Weighted clusters for the mixed-field Ising antiferromagnet on the bilayer trellis lattice, J = (1, 1, 1, 1), g = 1.5, h = 1.5

Spins 1/2 with Pauli matrices X, Y, Z sit on the infinite bilayer trellis lattice. Its 2D cell has four sites (A1 to A4), and A1(1,0) is A1 shifted by (1,0) cells. Each cell's twelve bonds form four symmetry classes:
class 1, J₁ = 1: A1–A1(1,0), A2–A2(1,0), A3–A3(1,0), A4–A4(1,0) (in a layer, making chains)
class 2, J₂ = 1: A1–A2, A1–A2(1,0), A3–A4, A3–A4(−1,0) (in a layer, making chains)
class 3, J₃ = 1: A1–A2(0,1), A3–A4(0,−1) (in a layer, making dimers)
class 4, J₄ = 1: A1–A4, A2–A3 (rungs, making dimers)
H = Σ J ZᵢZⱼ − h Σ Xᵢ − g Σ Zᵢ counts each bond once, with g = 1.5 and h = 1.5. Bound the ground-state energy per site, e.

Bounds are rounded outwards (lower ones down, upper ones up), and a tiny safety margin can shift even round values. Unless stated otherwise, gaps and percentages come from the printed numbers.

Let z₁, z₂, z₃, z₄ be the means of ⟨ZZ⟩ over each class, x that of ⟨X⟩ over the sites and m that of ⟨Z⟩ over the sites. Then e = z₁ + z₂ + 0.5 z₃ + 0.5 z₄ − 1.5 x − 1.5 m. A site's X term anticommutes with its half of its bonds plus its Z term, of norm 4.5. Their squares add, so e ≥ −√(1.5² + 4.5²) ≥ −4.7435.

Any state bounds e from above. These repeat a unit along the given cell vectors, perhaps with commuting or disjoint gates on top, so that interval arithmetic can evaluate them on the infinite lattice.
optimized unit | repeated by | e ≤
eight unentangled spins | (2,0) (1,−1) | −2.3170
eight spins with 24 commuting gates exp(−iθSᶻSᶻ), one a bond, in local axes | (2,0) (1,−1) | −2.3238
one 16-site cluster | (3,−1) (1,1) | −2.3219
one 16-site cluster joined by four 4-site gates | (3,−1) (1,1) | −2.3239

For Anderson's cluster bound, spread one cell's total couplings, 4 for z₁, 4 for z₂, 2 for z₃, 2 for z₄, −6 for x and −6 for m, over the matching terms in a cluster, to make an operator W. Averaged over its symmetry copies, ⟨W⟩ = 4e in the ground state, so e ≥ λ/4 for its lowest eigenvalue λ. The weights can be tuned, and other terms added with weights that cancel over equivalent places, since neither changes that average. These are five of 35 clusters tried with tuned weights, each the best trade-off of bound and simplicity in its size range, except II, picked as a weaker contrast:
I, A1 with its six neighbours: A1, A2(0,1), A4, A2, A2(1,0), A1(1,0), A1(−1,0)
II, a class-3 bond with six of its ten neighbours: A1, A2(0,1), A4, A3(0,1), A2, A1(0,1), A2(1,0), A1(−1,1)
III, A1 with its six neighbours and two further sites: A1, A2(0,1), A4, A2, A2(1,0), A1(1,0), A1(−1,0), A2(1,1), A2(−1,1)
IV, A1 with its six neighbours and four further sites: A1, A2(0,1), A4, A2, A2(1,0), A1(1,0), A1(−1,0), A2(1,1), A2(−1,1), A4(1,0), A4(−1,0)
V, A1 with its six neighbours and five further sites: A1, A2(0,1), A4, A3(0,1), A2, A2(1,0), A1(1,0), A1(−1,0), A2(1,1), A2(−1,1), A4(1,0), A4(−1,0)

The table has certified lower bounds on e, with the number of free weights in brackets. The gap is from a row's best bound to the best trial state's energy, relative to that energy's magnitude, 2.3239.
cluster | sites | bonds by class | equal weights | tuned weights | added pair terms | added three-site terms | gap | seconds
I | 7 | 3+4+1+1 | −3.0804 | −2.3903 (10) | −2.3806 (26) | −2.3640 (54) | 1.7% | 1
II | 8 | 2+4+2+2 | −2.5301 | −2.5067 (5) | −2.4957 (12) | −2.4956 (26) | 7.4% | 0.6
III | 9 | 5+4+3+1 | −2.6756 | −2.3741 (14) | −2.3577 (54) | not run | 1.5% | 2
IV | 11 | 7+4+3+3 | −2.5821 | −2.3628 (18) | −2.3476 (93) | not run | 1.0% | 30
V | 12 | 7+4+4+4 | −2.6824 | −2.3615 (22) | not run | not run | 1.6% | 13
On IV, tuned weights close 85% of the gap from −2.5821 and added pair terms 5.9%. The 7 sites of I beat the 8 of II by 0.1316.

Number the sites of I from 1 to 7. Each row's terms share its weight evenly.
for | terms | equal weight | mean in a ground state of that W | tuned weight
z₁ | 1–6, 1–7 | 8/3 | −0.869 | 3.95
z₁ | 4–5 | 4/3 | −0.363 | 0.05
z₂ | 1–4, 1–5 | 2 | −0.253 | 2.12
z₂ | 4–7, 5–6 | 2 | 0.168 | 1.88
z₃ | 1–2 | 2 | −0.945 | 2
z₄ | 1–3 | 2 | −0.945 | 2
x | 1 | −6/7 | 0.157 | −3.72
x | 2 | −6/7 | 0.292 | −0.66
x | 3 | −6/7 | 0.292 | −0.66
x | 4, 5 | −12/7 | 0.826 | 0
x | 6, 7 | −12/7 | 0.456 | −0.96
m | 1 | −6/7 | −0.986 | −2.94
m | 2 | −6/7 | 0.956 | −0.87
m | 3 | −6/7 | 0.956 | −0.86
m | 4, 5 | −12/7 | 0.255 | −0.27
m | 6, 7 | −12/7 | 0.879 | −1.06
Equal weights let m be −0.986 on site 1 but 0.956 on the equivalent site 3. Tuning gives these two terms the weights −2.9 and −0.86, and both means become 0.092 in a mixture of the tuned W's lowest states. With these rounded weights, interval Cholesky factorization proves W ≥ −9.5639, so e ≥ −2.3910. The table's −2.3903 comes from a separate certificate, with the weights tuned to seven decimals.

That optimum still tells apart operators that the lattice makes equivalent. Added terms equalize the sets (a), (b) and (c) in turn, each the best of up to four tried, using five of the 16 further free weights.
set | added terms | mean just before its turn | weight
(a) | X₁Z₄, X₁Z₅ | 0.039 | 0.493
(a) | Z₁X₄, Z₁X₅ | −0.120 | −0.077
(a) | X₄Z₇, X₅Z₆ | 0.208 | −0.008
(a) | Z₅X₆, Z₄X₇ | −0.036 | −0.408
(b) | Y₁Y₄, Y₁Y₅ | 0.052 | −0.193
(b) | Y₅Y₆, Y₄Y₇ | 0.138 | 0.193
(c) | Y₁Y₆, Y₁Y₇ | 0.120 | −0.009
(c) | Y₄Y₅ | 0.690 | 0.009
The 16 earlier weights are now 3.908, 0.092, 2.157, 1.843, 2, 2, −3.627, −0.686, −0.686, −0.085, −0.916, −2.916, −0.748, −0.748, −0.378, −1.21. With this rounding, W ≥ −9.5295, so e ≥ −2.3824, a gain of 0.0086. With unrounded weights, the three steps bring 67.7%, 19.7% and 12.6% of the gain. The table's −2.3806 comes from a separate certificate, with all 26 free weights tuned to seven decimals.

The best lower bound is the table's entry for IV with added pair terms, whose certificate isn't printed. So −2.3476 ≤ e ≤ −2.3239, which is 0.0069 to 0.0306 below the unentangled state's −2.3170. Diagonalizing 16 sites with periods (3,−1) (1,1) gives an uncertified −2.3241.
uncertified mean | optimum of cluster IV | best trial state | difference × coefficient in e
z₁ | −0.7057 | −0.7959 | −0.0902
z₂ | −0.0607 | −0.0023 | 0.0584
z₃ | −0.7319 | −0.7963 | −0.0322
z₄ | −0.7319 | −0.7964 | −0.0323
x | 0.4926 | 0.4306 | 0.0930
m | 0.0736 | 0.0557 | 0.0269
The last column adds up to 0.0236, which differs from cluster IV's gap of 0.0237 owing to rounding.

Retuning cluster IV, without added terms, at other values of h gives these bounds, beside some of its uncertified means:
h | e ≥ | x
0 | −2.0001 | 0.00
0.5 | −2.0390 | 0.16
1 | −2.1573 | 0.32
2 | −2.6643 | 0.68
2.5 | −3.0338 | 0.79
3.5 | −3.8835 | 0.90
Used as a trial state at another h, the original ground state has energy e + (−x)(h − 1.5), which can't be below that row's bound. Since e ≤ −2.3239, h = 2 gives x ≤ (−2.6643 + 2.3239)/(−0.5) ≤ 0.681 and h = 1 gives x ≥ (−2.1573 + 2.3239)/0.5 ≥ 0.333.